Stark shift of chloroethane at 30 kV/cm

Treat chloroethane (SMILES CCCl) as a rigid rotor with principal axes a, b and c, ignoring nuclear spin. Its calculated dipole (B3LYP/def2-SVPD) is 2.07 D along the a axis and 0.75 D along the b axis. With no angular momentum about the field, a state is a function of the field's direction n = (x, y, z) in the frame (a, b, c). In GHz, with its rounded rotational constants, a coupling of 0.5034 per D·kV/cm and L = −i n×∇ on the unit sphere,

H = 31.4 L_x² + 5.38 L_y² + 4.88 L_z² − 31.3x − 11.3y.

Bound its lowest eigenvalue E, and how well 30 kV/cm orients the dipole. All claims are about this model, not about experiment.

Bounds, including derived ones and any figure marked "at least", are rounded outwards (lower ones down, upper ones up), and the field term's minimum is rounded down. Gaps and percentages come from the printed bounds.

The field term alone gives E ≥ −33.2774. To use the kinetic energy, take Barta's bound E ≥ min Hψ/ψ with ψ = exp(k·n). The linear part of this local energy is (10.26k_x − 31.3)x + (36.28k_y − 11.3)y, when k_z = 0, and the rest is −31.4(n×k)_x² − 5.38(n×k)_y² − 4.88(n×k)_z². Cancelling the linear part, with k ≈ (3.05, 0.311, 0), proves E ≥ −53.2, worse than before. The better choice k = (1.4, 0.23, 0) has

Hψ/ψ ≈ −16.936x − 2.956y − 0.258x² + 3.143xy − 9.565y² − 12.206z².

Add 12.21(x² + y² + z² − 1), which is zero, and complete the squares:

11.95(x + 0.1315y − 0.7085)² + 2.439(y − 0.1495)² + 0.00414z² − 18.264.

Done in exact fractions, this gives E ≥ −18.27.

From above, k = (1.7, 0.25, 0) has |⟨n⟩| = coth 2|k| − 1/(2|k|) = 0.7110846, with |k| = 1.718284, and energy (0.7110846/1.718284)(5.13·1.7² + 18.14·0.25² − 31.3·1.7 − 11.3·0.25). Hence E ≤ −16.584.

For a convergent ladder, keep the spherical harmonics up to J, and within the rest replace the field term by its minimum, about −33.2774. That lowers H and leaves only shell J + 1 coupled; higher shells lie above 4.88(J + 2)(J + 3) − 33.2774. At J = 0 the coupled levels solve E = −31.3²/[3(−23.02 − E)] − 11.3²/[3(3.00 − E)], the rest of shell 1 lies at 3.50, and the bound is the least of all these.

J | lower | Ritz (upper) | gap/|E| | time
0 | −34 | 0 | 204% | 4 ms
1 | −20.8 | −14.1 | 40% | 5 ms
2 | −16.81 | −16.49 | 1.9% | 5 ms
3 | −16.6739 | −16.6669 | 0.042% | 5 ms
4 | −16.672090 | −16.672013 | 0.00046% | 8 ms
5 | −16.672076 | −16.672075 | 6.0×10⁻⁶% | 9 ms

So the exponentials miss E by 9.6% from below and 0.53% from above, and the ladder passes them at J = 2 and J = 3. Second-order perturbation theory, −(31.3²/10.26 + 11.3²/36.28)/3 = −33.0, is too low by at least 16. Harmonic libration about the field, with quanta 18.02 and 23.62, gives half their sum less 33.2774, or −12.46, too high by at least 4.2. Taken alone, the dipole along a gives [−16.069, −16.068] and the dipole along b gives [−1.1514, −1.1513]; their sum is too low by at least 0.54.

E is concave in the field, and its slope against the relative field is −√(31.3² + 11.3²)⟨cos⟩, for the angle between dipole and field. At 29.7 and 30.3 kV/cm it is at least −16.44091 and −16.90375, against at most −16.67207 midway. So (−16.44091 + 16.67207)/0.01 ≤ √(31.3² + 11.3²)⟨cos⟩ ≤ (−16.67207 + 16.90375)/0.01, and for chloroethane ⟨cos⟩ lies in [0.6946, 0.6963]. The last Ritz state has ⟨n⟩ = (0.701, 0.107, 0), uncertified, for a dipole along (0.941, 0.34, 0). The next eigenvalue of this H, 10.26 above E without a field, lies in [11.70418, 11.70422] by the last row's matrices, which is 28.3762 to 28.3763 above it.

Gaps and ratios use the printed bounds unless stated. Intermediate decimals and uncertified values are each rounded from full precision. The comparisons with E use the table's best bounds, which are tighter than the worked exponentials'.